A moment bootstrap for the extended Hubbard model on the two-leg ladder with flux π at n = 1

Spin-½ electrons move on an infinite one-dimensional lattice with sites A and B in each cell. Each cell's bonds, with the far end's cell offset in brackets, are of two types:
  α: A–A(1), with t = 1; B–B(1), with t = −1
  β (rungs): A–B, with t = 2
Each site has three bonds.

  H = Σ_bonds [−t T_ij + V q_i q_j] + Σ_sites (U/2) q_i²,

with T_ij = Σ_σ (c†_iσ c_jσ + h.c.) and q_i = n_i − 1. Here V = 2 and U = 8. There is n = 1 electron per site, and e is the ground-state energy per site. Which families of operators raise the lower bound on e most?

Bounds on e are rounded outwards (lower ones down, upper ones up), and a tiny safety margin can shift even round values. Gaps and percentages come from the rounded bounds.

For any operators O_a, the matrix ⟨O_a† O_b⟩ is positive semidefinite. The expectation values (moments) of a ground state averaged over the symmetries of H, particle–hole included, obey this. So the least energy of all symmetric moments that do, and that have the given density, is a lower bound, which a sum of squares certifies. Symmetries may change signs of c, so within a type a hopping on a bond of opposite t counts with a minus sign. Sites are named by position, so B1 is site B of cell 1. The equation of motion
  [c↑(A1), H] = −[c↑(A0) + c↑(A2)] + 8(n↓(A1) − ½) c↑(A1) − 2 c↑(B1) + 2 [q(A0) + q(B1) + q(A2)] c↑(A1)
suggests which O to try.

Positive density matrices on single bonds, kept throughout, give e ≥ −3.5312. At that optimum the amplitudes g = ⟨c†_i↑ c_j↑⟩ around a site have Σg² = 3 × 0.496² ≈ 0.738, above Pauli's limit ⟨n↑⟩(1 − ⟨n↑⟩) = 0.500 × 0.500 ≈ 0.250. Operators are taken from windows: those of radius 0 to 6, counted in bonds, around the site A0 hold 1, 4, 8, 12, 16, 20 and 24 sites. Taking as O every c_i and c†_i in the largest window gives −2.2368. That optimum has Σg² = 2 × 0.2266² + 0.3748² ≈ 0.243. The site is empty, spin up, spin down or doubly occupied with probabilities 0.0845, 0.4155, 0.4155 and 0.0845, for which Cauchy–Schwarz allows 0.4155(√0.0845 + √0.0845)² ≈ 0.140, so no state has these moments. Adding b_iσ = (2n_i,−σ − 1)c_iσ gives −1.9836. With windows of radius 0, 1, 2, 3, 5 and 6 this bound is −3.5312, −2.0001, −1.9850, −1.9838, −1.9837 and −1.9836.

Upper bounds come from trial states. Uncorrelated sites, filled at random so as to minimize just the on-site terms, have energy 0. A Hartree–Fock state in a doubled cell (local spins up to 0.30, hardly any net spin) gives e ≤ −0.9881. Matrix-product states of bond dimension 16 and 40 give e ≤ −1.2921 and −1.2974. A gap is the distance from a lower bound to −1.2974, relative to the energy 1.2974 gained over the uncorrelated sites.

Each round now tries every remaining family and keeps the best. One-site operators fill the window of radius 4, and the others that of radius 3, which has 15 bonds. Here a pair i, j is a bond; a triple i, j, k is any three connected sites; l is two bonds from i; S is the spin. Adjoints and all spin components are included. The 4-site ρ is the density matrix of the sites A0 B0 A1 B1. A ground state also has ⟨[H, O]⟩ = 0, which is tried for number-conserving O of low degree whose equation needs no new moments. Trials above a size limit were skipped. Each entry is the rise of the rounded lower bound, in percent of the distance 0.6862 from −1.9836 to the upper bound, and 0 stands for anything under 0.05.
family | new moments at first | round 1 | round 2 | round 3
{n_i, n_i², S_i, c†_i c_j} | 132 | 75.9 | 1.7 | 0.2
{c_i c_i, c_i c_j} | 52 | 0 | 0 | 0.1
q_i c_j | 77 | 86.3 | kept | kept
S_i c_j | 102 | 30.8 | 5.7 | not tried
c†_i c_j c_j | 76 | 7.1 | 5.2 | 0.8
S_i S_j | 52 | 0 | 0 | 0
c†_i c_j c_k | 963 | 16.2 | 10.4 | kept
q_i q_j c_k | 390 | 1.3 | 0.8 | not tried
c_i c_j c_k | 135 | 0 | 0 | 0.1
S_i c_l | 146 | 0.1 | 0.9 | not tried
S_i S_l | 76 | 0 | 0 | 0
4-site ρ | 160 | 53.2 | 0.6 | 0.4
⟨[H, O]⟩ = 0 | 0 | no equations | 0.1 | 0
Once q_i c_j is in, the gain from S_i c_l grows from 0.1% to 0.9%. Most of what {n_i, n_i², S_i, c†_i c_j} offered in round 1 is also supplied by q_i c_j. Most of what 4-site ρ offered in round 1 is also supplied by q_i c_j.

In the ladder each row adds to those above it. The last columns are some uncertified means at one optimum. Sums and limits use their unrounded values.
added | moments | largest matrix | seconds for this solve alone | lower bound | gap | q_i² | T_ij on α | q_i q_j on α | T_ij on β | q_i q_j on β | Σg² | its Cauchy–Schwarz limit
bonds only | 13 | 4 | <0.1 | −3.5312 | 172% | 0.438 | 1.985 | −0.438 | 1.985 | −0.438 | 0.738 | 0.246
c_i | 23 | 24 | <0.1 | −2.2368 | 72% | 0.169 | 0.907 | −0.169 | 1.499 | −0.169 | 0.243 | 0.140
b_i | 45 | 48 | <0.1 | −1.9836 | 53% | 0.398 | 0.749 | −0.398 | 1.633 | −0.398 | 0.237 | 0.240
q_i c_j | 122 | 78 | 0.2 | −1.3913 | 7.2% | 0.285 | 0.598 | −0.120 | 1.469 | −0.224 | 0.180 | 0.204
c†_i c_j c_k | 1271 | 234 | 10 | −1.3201 | 1.7% | 0.283 | 0.597 | −0.078 | 1.492 | −0.207 | 0.184 | 0.203
c†_i c_j c_j | 1559 | 264 | 10 | −1.3144 | 1.3% | 0.286 | 0.586 | −0.078 | 1.505 | −0.210 | 0.185 | 0.204
A spin with three neighbours has Σ_j S_i·S_j ≥ −1.25. In the row 'q_i c_j', a site holds a spin with probability 0.715, which allows −0.894, yet the sum is −0.951. The later rows respect this to 0.01.

From the bound −1.3144 after round 3, leaving out q_i c_j costs 0.5107; c_i costs 0.0966; b_i costs 0.0654; c†_i c_j c_k costs 0.0415; c†_i c_j c_j costs 0.0057.

The gap 0.0170 of the best bound splits among the terms of H by the difference of their uncertified means (each T as on the first bond of its type):
term | coefficient per site | mean in the bound | in the best trial state | part of the gap
q_i² | 4 | 0.2856 | 0.2856 | 0.0000
T_ij on α bonds | −1 | 0.5857 | 0.5595 | 0.0262
q_i q_j on α bonds | 2 | −0.0777 | −0.0637 | 0.0280
T_ij on β bonds | −1 | 1.5054 | 1.5412 | −0.0358
q_i q_j on β bonds | 1 | −0.2102 | −0.2116 | −0.0014

Result: −1.3144 ≤ e ≤ −1.2974, a gap of 1.3%. The best mean-field energy found, −0.9881, is too high by 0.3093 to 0.3263.